One proton and three neutrons in the 0f7/2 shell with a delta force: bounds on the lowest T = 1 level

One proton and three neutrons occupy one j = 7/2 orbit, a finite basis of 16 states, as in the simplest model of ⁴⁴Sc on a ⁴⁰Ca core. In MeV,
H = −2 n₀ − 1.57 n₁ − 0.48 n₂ − 0.74 n₃ − 0.23 n₄ − 0.7 n₅ − 0.12 n₆ − 1.22 n₇,
where n_J counts the pairs of angular momentum J = 0, …, 7 (isospin 1 for even J, 0 for odd). The pair energies are those of an attractive contact force whose spin-triplet strength is 1.5 times its singlet strength, scaled and rounded. Bound E, the lowest of the 34 levels with isospin T = 1 and any total spin I.

Bounds are rounded outwards (lower ones down, upper ones up), and the certificate's collected terms down. Gaps and percentages come from the printed numbers.

⟨H⟩ depends only on the mean n_J ≥ 0, so minimizing it under any conditions that every state obeys bounds E from below. There are 4·3/2 = 6 pairs, so E ≥ 6·(−2) = −12. Written as a sum over pairs, T² fixes Y = n₀ + n₂ + n₄ + n₆ at T(T + 1)/2 + 3·4·2/8 = 4. These sum rules give −11.14, at n₀ = 4 and n₁ = 2.

The square of the rank-k multipole operator (k = 1, …, 7) can't be negative. Recoupled into pairs, it is G_k = 4 + 2 Σ R_k(J) n_J ≥ 0, with R_k(J) = −8(−1)^J{7/2 7/2 J; 7/2 7/2 k} (a 6j symbol). The isovector one (k ≥ 1) is G′_k = 12 + 2 (Σ_(J even) − 3 Σ_(J odd)) R_k(J) n_J ≥ 0. The SO(5) quasi-spin Casimir gives n₀ = [(4 − v)(18 − v)/4 + t(t + 1) − 2]/8 at seniority v and reduced isospin t. State counting allows (v, t) = (2, 1), (2, 0) and (4, 1), with n₀ = 1, 3/4 and 0, so n₀ ≤ 1.

Of these 15 inequalities the minimum violates six. Each step imposes the violated one that raises the bound most. Only the closest runners-up are named, and bounds come from the unrounded minima.
1. Imposing n₀ ≤ 1 gives E ≥ −6.58, at n₀ = 1, n₁ = 2 and n₂ = 3. In its place, G₃ (which was −6.5) would give −8.50, G₅ (which was −4.2) would give −9.05 and G₁ (which was −7.7) would give −9.82.
2. G₁ = 4 − (126 n₀ + 118 n₁ + 102 n₂ + 78 n₃ + 46 n₄ + 6 n₅ − 42 n₆ − 98 n₇)/63 is −6.60 there. Imposing G₁ ≥ 0 gives E ≥ −5.91, at n₀ = 1, n₁ = 2/27, n₂ = 3 and n₇ = 52/27. In its place, G₃ (which was −0.76) would give −6.42 and G′₇ (which was −2.1) would give −6.42.
3. G′₁ = 12 − (126 n₀ − 354 n₁ + 102 n₂ − 234 n₃ + 46 n₄ − 18 n₅ − 42 n₆ + 294 n₇)/63 is −24/7 there. Imposing G′₁ ≥ 0 gives E ≥ −5.86, at n₀ = 1, n₁ ≈ 0.324, n₂ = 21/8, n₆ = 3/8 and n₇ ≈ 1.68. In its place, G₇ (which was −0.68) would give −5.87.
Now all 15 hold. For a certificate, subtract the conditions with rounded multipliers, collect terms, and give all 6 pairs the lowest coefficient:
H ≥ H − 1.46 (1 − n₀) − 0.1436 G₁ − 0.01385 G′₁ − 1.154 (Y − 4)
≥ 2.415 − 1.380 n₀ − 1.379 n₁ − 1.380 n₂ − 0.614 n₃ − 1.270 n₄ − 0.691 n₅ − 1.379 n₆ − 1.379 n₇
≥ 2.415 − 6·1.380 ≥ −5.87. The unrounded certificate, which isn't printed, proves the stronger −5.86.
Leaving out one group at a time, the linear program falls to −7.21 without seniority, to −6.42 without the odd-rank G_k and to −5.87 without the G′_k, and can spare the even-rank G_k.

Trial states in this sector bound E from above. The best T = 1 vector in 42 determinants (9 ms), with n_J ≈ 0.89, 0.40, 0.75, 0.09, 0.69, 0.26, 1.67, 1.25, gives E ≤ −4.90. The best vector's excess of 0.97 MeV over −5.87 comes from the certificate's terms (multiplier times value in the unrounded state), led by 0.1436·2.67 for G₁ (40%), 0.689·0.258 for n₅ (18%), 1.46·0.106 for (1 − n₀) (16%), 0.01385·6.44 for G′₁ (9%) and 0.11·0.691 for n₄ (8%).

For O of the form a†a†a† (T1) or a†a†a (T2), the three-body terms of O†O + OO† ≥ 0 cancel, which leaves 37 matrix conditions on the n_J, of size ≤ 8. Step 3 violates seven, above all T2 at rank 7/2 and isospin 1/2. That one implies −65 n₀ + 259 n₁ − 32 n₂ + 144 n₃ + 18 n₄ + 45 n₅ + 59 n₆ − 22 n₇ ≥ 0, where step 3 has −80, and this cut alone gives −5.83. With all 37, a minimum (uncertified) has n_J ≈ 1.00, 0.58, 2.18, 0.00, 0.10, 0.00, 0.72, 1.42.
conditions | E ≥ | gap | time
sum rules | −11.14 | 355% | <1 ms
linear program | −5.86 | 55% | 1 ms
+ T1 | −5.86 | 55% | 20 ms
+ T2 | −5.80 | 51% | 40 ms
Gaps to the upper bound are shares of the 1.76 MeV of binding below −3.14, the mean energy of all T = 1 states. So −5.80 ≤ E ≤ −4.90 MeV, with the lower bound from the T2 row, whose own certificate isn't printed.

At fixed I, Σ J(J + 1) n_J is fixed too, and each spin gets its own two lower bounds and upper bound. Here are eight of them.
I | levels | linear program | + T1, T2 | E ≤
1 | 3 | −5.48 | −5.43 | −4.63
2 | 3 | −5.81 | −5.76 | −4.75
3 | 5 | −5.39 | −5.35 | −4.36
4 | 4 | −5.68 | −5.62 | −4.78
5 | 5 | −5.22 | −5.19 | −4.31
6 | 4 | −5.48 | −5.42 | −4.90
7 | 4 | −4.99 | −4.94 | −4.39
8 | 2 | −3.74 | −3.71 | −3.12
The lowest T = 1 level lies at or below −4.90. Run on all 11 possible spins, listed or not, the linear program leaves I ≤ 7 for it, the least bound among the rest being −3.74 at I = 8. Adding T1 and T2 excludes no more. The least of all the spins' bounds, at I = 2, sharpens the result to E ≥ −5.76 MeV.